Building Bazley's bound for ¹Σ⁺, ³Σ⁺ and ³Π in NC¹¹⁺ at R = 0.3 bohr

Two electrons move in the continuum around fixed nuclei: N and C are a distance R apart, where R = 0.3. In atomic units Ĥ = h₁ + h₂ + 1/r₁₂, with h = −∇²/2 − 7/r_N − 6/r_C. Energies omit the nuclear repulsion, 42/0.3 = 140. The point group is C∞v, of whose rotations about the z axis only multiples of 45° are used to sort the states. In each of the sectors ¹Σ⁺ (totally symmetric), ³Σ⁺ and ³Π (transforming like x), the levels are E₀ ≤ E₁ ≤ …, with each multiplet counted once. Which configurations carry the lower bound on E₀?

Bounds are rounded outwards (lower ones down, upper ones up). Gaps and percentages come from the printed numbers.

The states of h below −6.9 are counted by the eigenvalues above 1 of its Birman–Schwinger kernel. Expanding that in 1300 Sturmians, with a bound on the rest, shows that eigenvalue number 15 is at most 0.919, so there are only 14: 6×σ + 3×π + δ. Gaussian orbitals |i⟩ approximate those, and 3×σ + 2×π more, marked °, allow for correlation. Bounds on their residuals prove h ≥ Σ eᵢ|i⟩⟨i| − 6.9(1 − P), where P projects on all 21. These are the main ones used below, with their radius about the centre of charge, their mean inverse distance from each kind of centre (which shows where they sit) and their e:

orbital | √⟨r²⟩ | ⟨1/r_N⟩ | ⟨1/r_C⟩ | e
1σ | 0.233 | 6.31 | 5.00 | −47.456
2σ | 0.339 | 4.46 | 5.03 | −27.913
1π | 0.493 | 2.55 | 2.48 | −18.229
3σ | 0.680 | 2.14 | 1.95 | −15.403
4σ | 0.91 | 1.64 | 1.74 | −10.758
5σ | 0.80 | 1.62 | 1.63 | −9.927
2π | 0.85 | 1.49 | 1.50 | −9.570
3π | 1.1 | 1.23 | 1.21 | −8.522
6σ | 1.4 | 1.08 | 1.02 | −7.561
7σ° | 0.61 | 4.97 | 5.86 | −2.784
4π° | 0.59 | 3.01 | 3.20 | −2.077
8σ° | 0.53 | 4.16 | 4.19 | −1.741
5π° | 0.72 | 3.31 | 2.89 | −1.401
9σ° | 0.72 | 5.11 | 3.59 | 0.662

Without repulsion a configuration has its bare energy, the sum of its e. A state with an electron outside P is only known to lie above −47.456 − 6.9 = −54.356, a ceiling on every bound from these orbitals. Bazley's projection restores part of the repulsion: by Cauchy–Schwarz, 1/r₁₂ is at least the operator that is (Q r₁₂ Q)⁻¹ on a set Q of configurations and 0 elsewhere, so that replacement lowers every level. A bound is set either by an eigenvalue of the matrix inside Q or by something left outside. Q starts from the lowest configuration. Each later step adds the lowest one outside if that holds the bound down, and otherwise the one that gains most at that step. The first few give a certificate: with their bare energies D on a diagonal and a rounded matrix M ≥ Q r₁₂ Q, completing squares in D + M⁻¹ − x leaves as many negative ones as there are eigenvalues below x. That is done with the exact M⁻¹ and shown rounded, without terms under 0.0005, and rounding M and x can leave it a little below the table's row for the same configurations. The conclusions use each table's last row, and not these short certificates.

¹Σ⁺ has 9·10/2 (σ⊗σ) + 5·6/2 (π⊗π) + 1·2/2 (δ⊗δ) = 61 configurations. From above, 256 correlated Gaussians give −90.5841, which leaves 4.3279 to recover from bare (1σ)².

added to Q | its bare energy | bound set by | E₀ ≥ | recovered
(1σ)² | −47.456 − 47.456 = −94.912 | Q's matrix | −91.555 | 77.6%
(2σ)² | −27.913 − 27.913 = −55.826 | Q's matrix | −91.450 | 80.0%
1σ 3σ | −47.456 − 15.403 = −62.859 | Q's matrix | −91.361 | 82.0%
1σ 9σ° | −47.456 + 0.662 = −46.794 | Q's matrix | −91.274 | 84.1%
1σ 6σ | −47.456 − 7.561 = −55.017 | Q's matrix | −91.192 | 86.0%
2σ 7σ° | −27.913 − 2.784 = −30.697 | Q's matrix | −91.157 | 86.8%
2σ 4σ | −27.913 − 10.758 = −38.671 | Q's matrix | −91.112 | 87.8%
all 61 |  | Q's matrix | −90.915 | 92.4%

For the first three, with x = −91.363:

rows of M | rows of M⁻¹, to four decimals | diagonal of D + M⁻¹ − x
0.298  −0.064  −0.077 | 3.5611  0.4961  0.3827 | 0.0121
−0.064  0.427  0.042 | 0.4961  2.4257  −0.0962 | 37.9627
−0.077  0.042  0.662 | 0.3827  −0.0962  1.5612 | 30.0652

The quadratic form is about 37.963(v₂ + 0.013v₁ − 0.003v₃)² + 30.065(v₃ + 0.013v₁)² + 0.0008v₁². Outside Q nothing is below 1σ 2σ at −75.369, so E₀ ≥ −91.363, against the table's −91.361.

³Σ⁺ has 9·8/2 (σ⊗σ) + 5·4/2 (π⊗π) = 46 configurations. From above, 256 correlated Gaussians give −72.7637, which leaves 2.6053 to recover from bare 1σ 2σ.

added to Q | its bare energy | bound set by | E₀ ≥ | recovered
1σ 2σ | −47.456 − 27.913 = −75.369 | Q's matrix | −73.099 | 87.1%
2σ 3σ | −27.913 − 15.403 = −43.316 | Q's matrix | −73.059 | 88.7%
1σ 7σ° | −47.456 − 2.784 = −50.240 | Q's matrix | −73.029 | 89.8%
1σ 4σ | −47.456 − 10.758 = −58.214 | Q's matrix | −72.973 | 92.0%
2σ 8σ° | −27.913 − 1.741 = −29.654 | Q's matrix | −72.937 | 93.3%
2σ 5σ | −27.913 − 9.927 = −37.840 | Q's matrix | −72.921 | 94.0%
2σ 9σ° | −27.913 + 0.662 = −27.251 | Q's matrix | −72.909 | 94.4%
all 46 |  | Q's matrix | −72.825 | 97.6%

For the first three, with x = −73.033:

rows of M | rows of M⁻¹, to four decimals | diagonal of D + M⁻¹ − x
0.441  −0.076  −0.059 | 2.3415  0.2374  0.2465 | 0.0055
−0.076  0.731  0.018 | 0.2374  1.3932  −0.0204 | 31.1102
−0.059  0.018  0.543 | 0.2465  −0.0204  1.8691 | 24.6621

The quadratic form is about 31.110(v₂ + 0.008v₁ − 0.001v₃)² + 24.662(v₃ + 0.010v₁)² + 0.0012v₁². Outside Q nothing is below 1σ 3σ at −62.859, so E₀ ≥ −73.033, against the table's −73.029.

³Π has 9·5 (σ⊗π) + 5·1 (π⊗δ) = 50 configurations. From above, 256 correlated Gaussians give −63.4911, which leaves 2.1939 to recover from bare 1σ 1π.

added to Q | its bare energy | bound set by | E₀ ≥ | recovered
1σ 1π | −47.456 − 18.229 = −65.685 | Q's matrix | −63.793 | 86.2%
1σ 3π | −47.456 − 8.522 = −55.978 | Q's matrix | −63.739 | 88.7%
1σ 5π° | −47.456 − 1.401 = −48.857 | Q's matrix | −63.666 | 92.0%
1π 3σ | −18.229 − 15.403 = −33.632 | Q's matrix | −63.643 | 93.1%
2σ 4π° | −27.913 − 2.077 = −29.990 | Q's matrix | −63.633 | 93.5%
2σ 2π | −27.913 − 9.570 = −37.483 | Q's matrix | −63.621 | 94.1%
1π 9σ° | −18.229 + 0.662 = −17.567 | Q's matrix | −63.612 | 94.5%
all 50 |  | Q's matrix | −63.551 | 97.3%

For the first three, with x = −63.669:

rows of M | rows of M⁻¹, to four decimals | diagonal of D + M⁻¹ − x
0.529  −0.133  −0.078 | 2.0407  0.3535  0.4169 | 0.0247
−0.133  1.092  −0.275 | 0.3535  1.0932  0.5337 | 8.7842
−0.078  −0.275  0.615 | 0.4169  0.5337  1.9175 | 16.7295

The quadratic form is about 16.730(v₃ + 0.025v₁ + 0.032v₂)² + 8.767(v₂ + 0.039v₁)² + 0.0011v₁². Outside Q nothing is below 1σ 2π at −57.026, so E₀ ≥ −63.669, against the table's −63.666.

Taking out of the full Q every configuration with an orbital of one symmetry lowers the bounds by:

orbitals | ¹Σ⁺ | ³Σ⁺ | ³Π
σ | 3.997 (to bare (1σ)²) | 2.544 (to bare 1σ 2σ) | 2.134 (to bare 1σ 1π)
π | 0.107 | 0.023 | 2.134 (to bare 1σ 1π)
δ | under 0.001 | unused | 0.007

The full bounds took 14 s. In the vector that attains each (uncertified), the slack comes from the projected repulsion and from replacing h by e. Those two parts reach from the unrounded bound up to that vector's own true energy, and so need not add up to the gap to the Gaussians' upper bound. That gap is also given relative to the ionization energy (the ion's ground energy, from a separate trial function, less this level's upper bound: −47.453 + 90.584 = 43.131 for ¹Σ⁺, −47.453 + 72.763 = 25.310 for ³Σ⁺, −47.453 + 63.491 = 16.038 for ³Π).

sector | leading weights | true − projected repulsion | ⟨h₁ + h₂⟩ − bare | gap
¹Σ⁺ | (1σ)² 0.998, 1σ 3σ 0.00053, (2σ)² 0.00035 | 4.2723 − 3.9379 = 0.3344 | 0.0120 | 0.3309 (0.77%)
³Σ⁺ | 1σ 2σ 0.999, 1σ 4σ 0.00037, 1σ 7σ° 0.00021 | 2.5745 − 2.5213 = 0.0532 | 0.0119 | 0.0613 (0.24%)
³Π | 1σ 1π 0.997, 1σ 3π 0.0018, 1σ 5π° 0.00069 | 2.1532 − 2.0983 = 0.0549 | 0.0122 | 0.0599 (0.37%)